A lower bound worked in full for nitrosoacetylene (HCCNO), (4e, 4o)

The model geometry is planar Cs, with these bond lengths in Å: C1–C2 1.22; C2–N 1.30; N–O 1.21; C1–H 1.05. Angles: C2–C1–H 180°, N–C2–C1 164°, O–N–C2 128°. Dihedral: O–N–C2–C1 180°. H is the Coulomb Hamiltonian of 4 electrons in the 4 natural orbitals of a ¹A′ CASSCF/def2-SVP solution, with 12 inner orbitals (11 a′, 1 a″) kept full.

Orbitals (Cs labels; main atomic weights):
1 (a′): on N; N 2p 51%, N 2s 40%
2 (a″): π(C1–C2); C2 2p 51%, C1 2p 42%
3 (a″): π*(C1–C2); C1 2p 56%, C2 2p 30%
4 (a″): π*(C2–N, N–O); N 2p 46%, O 2p 23%, non-valence 16%

With E_pq = Σ_σ a†_pσ a_qσ, and leaving out the constant energy of the nuclei and inner orbitals, H = Σ h_pq E_pq + ½ Σ (pq|rs)(E_pq E_rs − δ_qr E_ps). The integrals below, rounded to whole millihartrees (mEh), define this finite model, whose lower bounds say nothing about the continuum. Those not related to them by permutation symmetry are zero.
h₁₁ = −1958, h₂₂ = −1451, h₃₃ = −1142, h₄₄ = −1176, h₂₃ = −143, h₂₄ = 7, h₃₄ = −120
(11|11) = 760, (22|22) = 452, (33|33) = 457, (44|44) = 619, (11|22) = 274, (11|33) = 282, (11|44) = 631, (22|33) = 439, (22|44) = 298, (33|44) = 305
(12|12) = 2, (13|13) = 5, (14|14) = 105, (23|23) = 127, (24|24) = 30, (34|34) = 44
(11|23) = 72, (11|24) = 26, (11|34) = 68, (12|13) = 3, (12|14) = 11, (13|14) = 20, (22|23) = −4, (22|24) = −47, (22|34) = −58, (23|24) = −21, (23|33) = −31, (23|34) = 11, (23|44) = 85, (24|33) = −31, (24|34) = 31, (24|44) = 24, (33|34) = −54, (34|44) = 65

Enclose its lowest singlet energy E by a trial state and a certificate short enough to check.

Energy bounds are rounded outwards (lower ones down, upper ones up), and floors on eigenvalues and the certificate's constant are rounded down. Gaps come from the printed energies.

The determinant Φ with occupations |2200⟩ has E₀ = 2h₁₁ + 2h₂₂ + (11|11) + (22|22) + 4(11|22) − 2(12|12) = −4514. These orthogonal functions have its spin:
E₃₂²Φ/2, with coupling to Φ (23|23) = 127, lies −2h₂₂ + 2h₃₃ − (22|22) + (33|33) − 4(11|22) + 4(11|33) + 2(12|12) − 2(13|13) = 649 above it
E₄₁²Φ/2, with coupling to Φ (14|14) = 105, lies −2h₁₁ + 2h₄₄ − (11|11) + (44|44) − 4(11|22) + 4(22|44) + 2(12|12) − 2(24|24) = 1463 above it
E₃₁E₄₁Φ, with squared norm 2 and coupling to Φ 2(13|14) = 40
On Φ and these, H − E₀ has the lower triangle [0; 127, 649; 105, 0, 1463; 40, 0, −300, 2824]. The coefficients 1, −0.19, −0.07, −0.02 give E ≤ −4514 − 33.6728/1.0418 ≤ −4546.32. Full CI, which is numerically exact, gives E ≤ −4547.343, so the correlation energy E₀ − E is 33.343 mEh.

On 4 electrons, H is a sum over pairs of K = (h + h′)/3 + v, where h and h′ act on the pair's two electrons and v is their repulsion. A singlet has on average 3 singlet and 3 triplet pairs. Each costs at least K's lowest eigenvalue for its spin (the D condition). The normalized pair 11 has 2×(−1958)/3 + 760 = −545.3, and 12 has (−1958 − 1451)/3 + 274 ± 2. Here are K's blocks, as rounded lower triangles, each with a floor on its eigenvalues that was proved by exact elimination.
Singlet 11, 22, 23, 24, 33, 34, 44: [−545.3; 2.0, −515.3; 4.2, −73.1, −298.3; 15.6, −63.2, −119.0, −547.7; 5.0, 127.0, −111.3, 15.6, −304.3; 28.3, −29.7, −17.7, 68.3, −132.9, −423.7; 105.0, 30.0, 43.8, 37.2, 44.0, 35.4, −165.0] ≥ −671.8
Singlet 12, 13, 14: [−860.3; 27.3, −746.3; 39.3, 48.0, −308.7] ≥ −868.0
Triplet 12, 13, 14: [−864.3; 21.3, −756.3; 17.3, 8.0, −518.7] ≥ −869.1
Triplet 23, 24, 34: [−552.3; −77.0, −607.7; 39.7, 6.3, −511.7] ≥ −667.1
So E ≥ −3×868.0 − 3×869.1 = −5211.3, a gap of 1991% of the correlation energy.

Holes give the Q condition. The full shell has the Fock elements F₁₁ = −1958 + 760 + 2×274 − 2 + 2×282 − 5 + 2×631 − 105 = 1064, F₂₂ = −1451 + 452 + 2×274 − 2 + 2×439 − 127 + 2×298 − 30 = 864, F₃₃ = −1142 + 457 + 2×282 − 5 + 2×439 − 127 + 2×305 − 44 = 1191, F₄₄ = −1176 + 619 + 2×631 − 105 + 2×298 − 30 + 2×305 − 44 = 1732, F₂₃ = 102, F₂₄ = −48 and F₃₄ = −88, and the energy tr(h + F) = −876. Its 4 holes have −F for h and the same repulsion, and form 3 singlet and 3 triplet pairs.
Singlet 11, 22, 23, 24, 33, 34, 44: [50.7; 2.0, −124.0; 4.2, −53.7, −119.0; 15.6, −43.8, −49.7, −537.3; 5.0, 127.0, −91.9, 15.6, −337.0; 28.3, −29.7, −4.0, 82.0, −34.9, −625.3; 105.0, 30.0, 43.8, 56.6, 44.0, 133.4, −535.7] ≥ −739.4
Singlet 12, 13, 14: [−366.7; 41.0, −464.7; 53.0, 117.3, −196.0] ≥ −511.7
Triplet 12, 13, 14: [−370.7; 35.0, −474.7; 31.0, 77.3, −406.0] ≥ −526.1
Triplet 23, 24, 34: [−373.0; −7.7, −597.3; 26.0, 20.0, −713.3] ≥ −718.8
So E ≥ −876 − 3×739.4 − 3×718.8 = −5250.6, a gap of 2109%.

Subtracting squares first does better. Let γ_pq = ⟨E_pq⟩ and Γ_pq,rs = Σ_στ ⟨a†_pσ a†_qτ a_sτ a_rσ⟩ = Γ_qp,sr = Γ_rs,pq in a real state, so that ⟨H⟩ = Σ h_pq γ_pq + ½ Σ (pr|qs) Γ_pq,rs. ‖B‖² is ⟨B†B⟩ summed over any spin components, P†_pq = a†_p↑a†_q↓ + a†_q↑a†_p↓ (one term if p = q), T†_pq creates a normalized triplet pair, and σ_pq = a†_p σ a_q with Pauli's matrices.
s₁ = ‖P†₁₁ + 0.08P†₄₄ + 0.03P†₃₄ + 0.02P†₂₄‖² = 1.009 − γ₁₁ − 0.0004γ₂₂ − 0.0009γ₃₃ − 0.0077γ₄₄ − 0.0012γ₂₃ − 0.0032γ₂₄ − 0.0048γ₃₄ + 0.5Γ₁₁,₁₁ + 0.0004Γ₂₄,₂₄ + 0.0004Γ₂₄,₄₂ + 0.0009Γ₃₄,₃₄ + 0.0009Γ₃₄,₄₃ + 0.0032Γ₄₄,₄₄ + 0.04Γ₁₁,₂₄ + 0.06Γ₁₁,₃₄ + 0.08Γ₁₁,₄₄ + 0.0012Γ₂₄,₃₄ + 0.0012Γ₂₄,₄₃ + 0.0032Γ₂₄,₄₄ + 0.0048Γ₃₄,₄₄
s₂ = ‖P†₂₂ + 0.18P†₃₃ − 0.02P†₃₄‖² = 1.0332 − γ₂₂ − 0.0328γ₃₃ − 0.0004γ₄₄ + 0.0072γ₃₄ + 0.5Γ₂₂,₂₂ + 0.0162Γ₃₃,₃₃ + 0.0004Γ₃₄,₃₄ + 0.0004Γ₃₄,₄₃ + 0.18Γ₂₂,₃₃ − 0.04Γ₂₂,₃₄ − 0.0072Γ₃₃,₃₄
s₃ = ‖P†₂₂ − 0.84P†₂₃ + 0.18P†₃₃‖² = 2.4436 − 1.7056γ₂₂ − 0.738γ₃₃ + 1.9824γ₂₃ + 0.5Γ₂₂,₂₂ + 0.7056Γ₂₃,₂₃ + 0.7056Γ₂₃,₃₂ + 0.0162Γ₃₃,₃₃ − 1.68Γ₂₂,₂₃ + 0.18Γ₂₂,₃₃ − 0.3024Γ₂₃,₃₃
s₄ = ‖T†₁₄ + 0.45T†₁₂‖² = 3.6075 − 1.80375γ₁₁ − 0.30375γ₂₂ − 1.5γ₄₄ − 1.35γ₂₄ + 0.10125Γ₁₂,₁₂ − 0.10125Γ₁₂,₂₁ + 0.5Γ₁₄,₁₄ − 0.5Γ₁₄,₄₁ + 0.45Γ₁₂,₁₄ − 0.45Γ₁₂,₄₁
s₅ = ‖σ₂₂ + 0.66σ₂₄‖² = 3γ₂₂ + 1.3068γ₄₄ + 3.96γ₂₄ − 3Γ₂₂,₂₂ − 0.8712Γ₂₄,₂₄ − 0.4356Γ₂₄,₄₂ − 3.96Γ₂₂,₂₄
s₆ = ‖P†₁₄ + 0.29P†₁₂ + 0.25P†₁₃‖² = 2.2932 − 1.1466γ₁₁ − 0.0841γ₂₂ − 0.0625γ₃₃ − γ₄₄ − 0.145γ₂₃ − 0.58γ₂₄ − 0.5γ₃₄ + 0.0841Γ₁₂,₁₂ + 0.0841Γ₁₂,₂₁ + 0.0625Γ₁₃,₁₃ + 0.0625Γ₁₃,₃₁ + Γ₁₄,₁₄ + Γ₁₄,₄₁ + 0.145Γ₁₂,₁₃ + 0.58Γ₁₂,₁₄ + 0.145Γ₁₂,₃₁ + 0.58Γ₁₂,₄₁ + 0.5Γ₁₃,₁₄ + 0.5Γ₁₃,₄₁
s₇ = ‖σ₄₄ + 0.25σ₃₄‖² = 3.1875γ₄₄ − 0.125Γ₃₄,₃₄ − 0.0625Γ₃₄,₄₃ − 3Γ₄₄,₄₄ − 1.5Γ₃₄,₄₄
s₈ = ‖P†₁₂ − 0.9P†₁₃ − 0.06P†₁₄‖² = 3.6272 − 1.8136γ₁₁ − γ₂₂ − 0.81γ₃₃ − 0.0036γ₄₄ + 1.8γ₂₃ + 0.12γ₂₄ − 0.108γ₃₄ + Γ₁₂,₁₂ + Γ₁₂,₂₁ + 0.81Γ₁₃,₁₃ + 0.81Γ₁₃,₃₁ + 0.0036Γ₁₄,₁₄ + 0.0036Γ₁₄,₄₁ − 1.8Γ₁₂,₁₃ − 0.12Γ₁₂,₁₄ − 1.8Γ₁₂,₃₁ − 0.12Γ₁₂,₄₁ + 0.108Γ₁₃,₁₄ + 0.108Γ₁₃,₄₁

In ⟨H⟩ − 397s₁ − 335.4s₂ − 68s₃ − 61.3s₄ − 18.8s₅ − 94s₆ − 83.9s₇ − 4s₈, these coefficients change:
constant: −1.009×397 − 1.0332×335.4 − 2.4436×68 − 3.6075×61.3 − 2.2932×94 − 3.6272×4 ≥ −1364.49
γ₁₁: −1958 + 397 + 1.80375×61.3 + 1.1466×94 + 1.8136×4 ≈ −1335.4
γ₂₂: −1451 + 0.0004×397 + 335.4 + 1.7056×68 + 0.30375×61.3 − 3×18.8 + 0.0841×94 + 4 ≈ −1025.34
γ₃₃: −1142 + 0.0009×397 + 0.0328×335.4 + 0.738×68 + 0.0625×94 + 0.81×4 ≈ −1071.34
γ₄₄: −1176 + 0.0077×397 + 0.0004×335.4 + 1.5×61.3 − 1.3068×18.8 + 94 − 3.1875×83.9 + 0.0036×4 ≈ −1278.84
γ₂₃: −286 + 0.0012×397 − 1.9824×68 + 0.145×94 − 1.8×4 ≈ −413.9
γ₂₄: 14 + 0.0032×397 + 1.35×61.3 − 3.96×18.8 + 0.58×94 − 0.12×4 ≈ 77.62
γ₃₄: −240 + 0.0048×397 − 0.0072×335.4 + 0.5×94 + 0.108×4 ≈ −193.08
Γ₁₁,₁₁: 380 − 0.5×397 = 181.5
Γ₁₂,₁₂: 274 − 0.10125×61.3 − 0.0841×94 − 4 ≈ 255.89
Γ₁₂,₂₁: 2 + 0.10125×61.3 − 0.0841×94 − 4 ≈ −3.7
Γ₁₃,₁₃: 282 − 0.0625×94 − 0.81×4 ≈ 272.89
Γ₁₃,₃₁: 5 − 0.0625×94 − 0.81×4 ≈ −4.12
Γ₁₄,₁₄: 631 − 0.5×61.3 − 94 − 0.0036×4 ≈ 506.34
Γ₁₄,₄₁: 105 + 0.5×61.3 − 94 − 0.0036×4 ≈ 41.64
Γ₂₂,₂₂: 226 − 0.5×335.4 − 0.5×68 + 3×18.8 = 80.7
Γ₂₃,₂₃: 439 − 0.7056×68 ≈ 391.02
Γ₂₃,₃₂: 127 − 0.7056×68 ≈ 79.02
Γ₂₄,₂₄: 298 − 0.0004×397 + 0.8712×18.8 ≈ 314.22
Γ₂₄,₄₂: 30 − 0.0004×397 + 0.4356×18.8 ≈ 38.03
Γ₃₃,₃₃: 228.5 − 0.0162×335.4 − 0.0162×68 ≈ 221.96
Γ₃₄,₃₄: 305 − 0.0009×397 − 0.0004×335.4 + 0.125×83.9 ≈ 315
Γ₃₄,₄₃: 44 − 0.0009×397 − 0.0004×335.4 + 0.0625×83.9 ≈ 48.75
Γ₄₄,₄₄: 309.5 − 0.0032×397 + 3×83.9 ≈ 559.93
Γ₁₁,₂₄: 22 − 0.04×397 = 6.12
Γ₁₁,₃₄: 40 − 0.06×397 = 16.18
Γ₁₁,₄₄: 105 − 0.08×397 = 73.24
Γ₁₂,₁₃: 144 − 0.145×94 + 1.8×4 = 137.57
Γ₁₂,₁₄: 52 − 0.45×61.3 − 0.58×94 + 0.12×4 ≈ −29.63
Γ₁₂,₃₁: 6 − 0.145×94 + 1.8×4 = −0.43
Γ₁₂,₄₁: 22 + 0.45×61.3 − 0.58×94 + 0.12×4 ≈ −4.46
Γ₁₃,₁₄: 136 − 0.5×94 − 0.108×4 ≈ 88.57
Γ₁₃,₄₁: 40 − 0.5×94 − 0.108×4 ≈ −7.43
Γ₂₂,₂₃: −8 + 1.68×68 = 106.24
Γ₂₂,₂₄: −94 + 3.96×18.8 ≈ −19.55
Γ₂₂,₃₃: 127 − 0.18×335.4 − 0.18×68 ≈ 54.39
Γ₂₂,₃₄: −42 + 0.04×335.4 ≈ −28.58
Γ₂₃,₃₃: −62 + 0.3024×68 ≈ −41.44
Γ₂₄,₃₄: 170 − 0.0012×397 ≈ 169.52
Γ₂₄,₄₃: 62 − 0.0012×397 ≈ 61.52
Γ₂₄,₄₄: 48 − 0.0032×397 ≈ 46.73
Γ₃₃,₃₄: −108 + 0.0072×335.4 ≈ −105.59
Γ₃₄,₄₄: 130 − 0.0048×397 + 1.5×83.9 ≈ 253.94
Sharing each, unrounded, among its equal moments gives new integrals, and a new K.
Singlet 11, 22, 23, 24, 33, 34, 44: [−527.26; 2.00, −522.16; 4.24, −22.43, −228.85; 4.33, 4.47, −111.18, −415.81; 5.00, 54.39, −126.86, 15.56, −270.30; 11.44, −20.21, −7.06, 46.54, −120.17, −419.65; 73.24, 30.00, 43.84, 51.34, 44.00, 134.06, 267.30] ≥ −534.96
Singlet 12, 13, 14: [−534.72; −0.41, −533.48; −4.10, 8.39, −323.44] ≥ −534.87
Triplet 12, 13, 14: [−527.32; 0.02, −525.25; 0.35, 15.82, −406.71] ≥ −527.36
Triplet 23, 24, 34: [−386.89; −69.18, −491.87; 29.06, −14.98, −517.15] ≥ −526.31
So E ≥ −1364.49 − 3×534.96 − 3×527.36 = −4551.45, a gap of 12%, and with the short trial state −4551.45 ≤ E ≤ −4546.32.

What each square buys, with the weights optimized afresh each time:
square | E ≥ with those up to it | E ≥ with all but it
s₁ | −4744.5 | −4860
s₂ | −4667.2 | −4594.3
s₃ | −4603.1 | −4604.5
s₄ | −4589.1 | −4573.9
s₅ | −4573.9 | −4583.9
s₆ | −4563.8 | −4569.1
s₇ | −4557.3 | −4558.7
s₈ | −4551.2 | −4557.3

A semidefinite program over all squares of aa, a†a† and a†a (DQG) certifies −4547.524 (a gap of 0.54%, in 0.06 s). Adding T1 and T2′, the sums of two squares of cubic operators whose three-electron terms cancel, gives −4547.344 (exact but for rounding).